Boundary terms in a cluster bound for the Hubbard model on the ruby lattice at n = 1

Spin-½ electrons move on an infinite two-dimensional lattice with sites A, B, C, D, E and F in each cell. Each cell's bonds, with the far end's cell offset in brackets, are of two types:
  α: A–B, A–F, B–C, C–D, D–E, E–F
  β: A–C(1,0), F–D(1,0), A–E(0,1), B–D(0,1), E–C(1,−1), F–B(1,−1)
Each site has four bonds.

  H = −Σ_bonds t T_ij + Σ_sites U d_i,

with T_ij = Σ_σ (c†_iσ c_jσ + h.c.), n_i = n_i↑ + n_i↓ and d_i = n_i↑ n_i↓. Here t = 1 and U = 12. There is n = 1 electron per site, and e is the ground-state energy per site.

Take the cluster A01 F01 E02 B10 C11 D11, with sites numbered 1 to 6 in that order. Sites are named by position, so B10 is site B of cell (1,0). Which equalities between the means of equivalent operators raise its lower bound on e most, starting from equal weights?

Bounds are rounded outwards (lower ones down, upper ones up). Gaps and percentages come from the printed numbers.

Averaging a ground state over the lattice's symmetries keeps its energy and gives equivalent terms equal means. All sites are equivalent. So if a cluster operator h has the same total coefficient, for each type of term, as one cell of H − μ Σ n_i, then 6e − 6μ = ⟨h⟩, which is at least the lowest level λ of h over all sectors of particle number and Sᶻ. Each bound has its own best μ, and a cluster's means refer to a mixture of the lowest states of h with the right density. The cluster has the bonds α 12 56, β 13 15 24 26 35 46. Equal weights give
  h = −3(T_12 + T_56) − (T_13 + T_15 + T_24 + T_26 + T_35 + T_46) + 12(d_1 + d_2 + d_3 + d_4 + d_5 + d_6) − μ[(n_1 + n_2 + n_3 + n_4 + n_5 + n_6)],
and e ≥ −0.9053 at μ ≈ 8.21. The largest sector has 400 states. Some of the means that should agree are (uncertified)
  d_1 0.076, d_3 0.009;
  T_13 0.233, T_15 0.067.

Upper bounds come from trial states. Uncorrelated sites, filled at random so as to minimize just the on-site terms, have energy 0. A Hartree–Fock state in a doubled cell (local spins up to 0.48, hardly any net spin) gives e ≤ −0.2731. Separate strips holding 11/12 of the bonds, in matrix-product states of bond dimension 120, give e ≤ −0.3014. A gap is the distance from a lower bound to −0.3014, relative to the energy 0.3014 gained over the uncorrelated sites.

If operators O₁ and O₂ are equivalent in the lattice, a multiple of O₁ − O₂ may be added to h, and the best one forces ⟨O₁⟩ = ⟨O₂⟩. Below, operators are averaged over the permutations generated by (1 2)(3 4)(5 6) and (1 5)(2 6). We write S_i for the spin at i, X_ij = Σ_σ (c†_iσ c_jσ + h.c.) n_i,−σ, Y_ij = Σ_σ (c†_iσ c_jσ + h.c.)(n_i,−σ − n_j,−σ)² and S_ij = ½ c†_i σ c_j + h.c. (σ being the Pauli matrices). For the five types of operator whose means disagree most, among simple ones on up to three orbitals, imposing just the most violated relation gives
  n_1 T_35 − n_3 T_15, with mean 0.176: e ≥ −0.8901;
  T_13 − T_15, with mean 0.166: e ≥ −0.8898;
  Y_13 − Y_15, with mean 0.129: e ≥ −0.8946;
  X_13 − X_15, with mean 0.085: e ≥ −0.8938;
  n_3 S_1·S_5 − n_1 S_3·S_5, with mean 0.079: e ≥ −0.9022.
Each step below makes such trials and keeps the best, reoptimizing all coefficients. An arrow is a translation, and ~ another symmetry.
step | O₁ | O₂ | their sites | ⟨O₁⟩, ⟨O₂⟩ before | both after | lower bound | its rise as a share of the starting gap
1 | T_13 | T_15 | A01 E02 ~ A01 C11 | 0.233, 0.067 | 0.142 | −0.8898 | 2.6%
2 | n_3 d_1 | n_1 d_3 | E02 A01 ~ A01 E02 | 0.072, 0.002 | 0.045 | −0.7162 | 29%
3 | n_1 n_3 | n_1 n_5 | A01 E02 ~ A01 C11 | 1.015, 0.953 | 0.993 | −0.6954 | 3.4%
4 | Y_15 | Y_13 | A01 C11 ~ A01 E02 | 0.206, 0.156 | 0.169 | −0.6816 | 2.3%
5 | n_3 | n_1 | E02 ~ A01 | 1.003, 0.998 | 1.000 | −0.6789 | 0.4%
6 | X_13 | X_31 | A01 E02 ~ E02 A01 | 0.103, 0.078 | 0.086 | −0.6774 | 0.2%
7 | n_1 S_3·S_5 | n_3 S_1·S_5 | A01 E02 C11 ~ E02 A01 C11 | −0.059, −0.098 | −0.075 | −0.6765 | 0.1%
8 | S_3·S_15 | S_1·S_35 | E02 A01 C11 ~ A01 E02 C11 | −0.0002, −0.014 | −0.009 | −0.6760 | 0.1%
9 | n_1 T_35 | n_3 T_15 | A01 E02 C11 ~ E02 A01 C11 | 0.158, 0.152 | 0.156 | −0.6757 | 0.05%

Steps 2, 3, 4, 6, 7, 8 and 9 bring in operators that h did not contain. Rounded to three decimals, the final certificate, at μ = 5.148, adds to h
  4.612(T_13 − T_15) + 23.783(n_3 d_1 − n_1 d_3) − 0.736(n_1 n_3 − n_1 n_5) + 3.74(Y_15 − Y_13) + 9.93(n_3 − n_1) + 1.692(X_13 − X_31) + 0.257(n_1 S_3·S_5 − n_3 S_1·S_5) + 0.514(S_3·S_15 − S_1·S_35) + 0.515(n_1 T_35 − n_3 T_15).
With 0, 1, 2, … electrons the lowest levels are about 0.00, −13.94, −25.11, −30.56, −34.942, −34.942, −34.942, −34.942, −34.919, −28.95, −21.53, −7.28, 10.22. The proved minimum gives e ≥ [−34.9424 + 5.148 × 6]/6 ≥ −0.6758. A separate certificate, not shown, has less rounded coefficients, and its own minimum over all particle numbers gives −0.6757.

Optimizing the weights of H's terms imposes 3 relations and gives −0.6921. Whole families, with P_ij = c†_i↑ c†_i↓ c_j↓ c_j↑ + h.c. and R_kij = c†_k↑ c†_k↓ (c_i↓ c_j↑ + c_j↓ c_i↑) + h.c., add to that:
family | more relations | lower bound | share of that gap closed
+ Y_ij | 1 | −0.6768 | 3.9%
+ n_k S_i·S_j | 1 | −0.6883 | 1.0%
+ S_i·S_j | 1 | −0.6883 | 1.0%
+ P_ij | 1 | −0.6915 | 0.2%
+ n_i n_j | 1 | −0.6918 | 0.1%
+ d_k S_i·S_j | 1 | −0.6919 | 0.1%
+ n_i d_j | 2 | −0.6919 | 0.1%
+ the families on up to two orbitals together | 9 | −0.6752 | 4.3%
+ the families on up to three orbitals together | 15 | −0.6745 | 4.5%
The single families' largest mismatches at the optimized weights are Y_15 0.201 against Y_13 0.153; n_1 S_3·S_5 −0.045 against n_3 S_1·S_5 −0.126; S_1·S_3 −0.045 against S_1·S_5 −0.126; P_15 0.007 against P_13 0.006; n_1 n_3 0.994 against n_1 n_5 0.993; d_1 S_3·S_5 −0.002 against d_3 S_1·S_5 −0.005; n_3 d_1 0.044 against n_1 d_5 0.043.
The families d_i d_j, X_ij, R_kij, n_k T_ij, S_k·S_ij and d_k T_ij, with seven relations in all, gain next to nothing alone and have no row. The last row took 0.2 s from a warm start, and the nine chosen relations reach 99.5% of its gain over their starting point.

The gap 0.3731 of the best bound splits among the terms of H by the difference of their uncertified means:
term | coefficient per site | mean in the bound | in the best trial state | part of the gap
d_i | 12 | 0.0443 | 0.0229 | −0.257
T_ij on α bonds | −1 | 1.0436 | 0.3173 | 0.726
T_ij on β bonds | −1 | 0.1624 | 0.2586 | −0.096

Result: −0.6745 ≤ e ≤ −0.3014, a gap of 124%. The lower bound comes from adding the families on up to three orbitals together, by a separate certificate that is not shown. The best mean-field energy found, −0.2731, is too high by 0.0283 to 0.4014.